Conserved strings in the XY model on a square

Each site has a spin ½ with Pauli matrices X, Y, Z, and a string is a product of these. Find the lowest eigenvalue E₀, and the next, of
  (a) H = 3X₁X₂ + 3X₁X₄ + 3X₂X₃ + 3X₃X₄ + 4Y₁Y₂ + 4Y₁Y₄ + 4Y₂Y₃ + 4Y₃Y₄
  (b) H = X₁X₂ − 2X₁X₄ − 2X₂X₃ + X₃X₄ + Y₁Y₂ + 2Y₁Y₄ + 2Y₂Y₃ − 2Y₃Y₄
  (c) H = 3X₁X₂ + 3X₁X₄ + 3X₂X₃ + 3X₃X₄ + Y₁Y₂ + Y₁Y₄ − 2Y₂Y₃ − 2Y₃Y₄

Lower bounds are rounded down. Percentages come from the rounded numbers as printed.

(a) A sum Σ aP of mutually anticommuting strings squares to Σ a², so it is at least −√(Σ a²). Splitting the terms into such groups,
  3X₁X₂ + 4Y₂Y₃ ≥ −√(9 + 16) = −5
  4Y₁Y₂ + 3X₂X₃ ≥ −√(16 + 9) = −5
  3X₁X₄ + 4Y₃Y₄ ≥ −√(9 + 16) = −5
  3X₃X₄ + 4Y₁Y₄ ≥ −√(9 + 16) = −5
and E₀ ≥ −20.

The independent strings q₁ = X₁X₂X₃X₄ and q₂ = Y₁Y₂Y₃Y₄ commute with each other and with every term, so each can be set to ±1. Since X₃X₄ = q₁·X₁X₂, X₂X₃ = q₁·X₁X₄, Y₃Y₄ = q₂·Y₁Y₂, Y₂Y₃ = q₂·Y₁Y₄,
  H = (3 + 3q₁)X₁X₂ + (4 + 4q₂)Y₁Y₄ + (3 + 3q₁)X₁X₄ + (4 + 4q₂)Y₁Y₂.
Here X₁X₂ and Y₁Y₄ anticommute, and X₁X₄ and Y₁Y₂ anticommute, while the two groups commute. In a sector both groups and their product are traceless, so each gives a square root with either sign.

Each row is a sector. Its lowest level is the constant, if any, minus the length of each vector of coefficients.
q₁ q₂ | coefficients of X₁X₂, Y₁Y₄ | coefficients of X₁X₄, Y₁Y₂ | lowest level
+ + | (6, 8) | (6, 8) | −20
+ − | (6, 0) | (6, 0) | −12
− + | (0, 8) | (0, 8) | −16
− − | (0, 0) | (0, 0) | 0

Each choice of the q's and of the roots' signs holds one state. So E₀ = −20, with one state. The next level is −16, and the gap is 4. The first bound was already exact.

(b) Grouping the terms,
  X₁X₂ + 2Y₂Y₃ ≥ −√(1 + 4) = −√5
  Y₁Y₂ − 2X₂X₃ ≥ −√(1 + 4) = −√5
  −2X₁X₄ − 2Y₃Y₄ ≥ −√(4 + 4) = −2√2
  X₃X₄ + 2Y₁Y₄ ≥ −√(1 + 4) = −√5
and E₀ ≥ −2√2 − 3√5 ≥ −9.5367.

As before,
  H = (1 + q₁)X₁X₂ + (2 + 2q₂)Y₁Y₄ + (−2 − 2q₁)X₁X₄ + (1 − 2q₂)Y₁Y₂.

q₁ q₂ | coefficients of X₁X₂, Y₁Y₄ | coefficients of X₁X₄, Y₁Y₂ | lowest level
+ + | (2, 4) | (−4, −1) | −2√5 − √17 ≈ −8.595
+ − | (2, 0) | (−4, 3) | −7
− + | (0, 4) | (0, −1) | −5
− − | (0, 0) | (0, 3) | −3

Each choice of the q's and of the roots' signs holds one state. So E₀ = −2√5 − √17 ≈ −8.5952, with one state. The next level is −7, and the gap is −7 + 2√5 + √17 ≈ 1.5952. The first bound was 11% too low.

(c) Grouping the terms,
  3X₁X₂ − 2Y₂Y₃ ≥ −√(9 + 4) = −√13
  Y₁Y₂ + 3X₂X₃ ≥ −√(1 + 9) = −√10
  3X₁X₄ − 2Y₃Y₄ ≥ −√(9 + 4) = −√13
  3X₃X₄ + Y₁Y₄ ≥ −√(9 + 1) = −√10
and E₀ ≥ −2√10 − 2√13 ≥ −13.5357.

As before,
  H = (3 + 3q₁)X₁X₂ + (1 − 2q₂)Y₁Y₄ + (3 + 3q₁)X₁X₄ + (1 − 2q₂)Y₁Y₂.

q₁ q₂ | coefficients of X₁X₂, Y₁Y₄ | coefficients of X₁X₄, Y₁Y₂ | lowest level
+ + | (6, −1) | (6, −1) | −2√37 ≈ −12.166
+ − | (6, 3) | (6, 3) | −6√5 ≈ −13.416
− + | (0, −1) | (0, −1) | −2
− − | (0, 3) | (0, 3) | −6

Each choice of the q's and of the roots' signs holds one state. So E₀ = −6√5 ≈ −13.4164, with one state. The next level is −2√37, and the gap is 6√5 − 2√37 ≈ 1.2509. The first bound was 0.89% too low.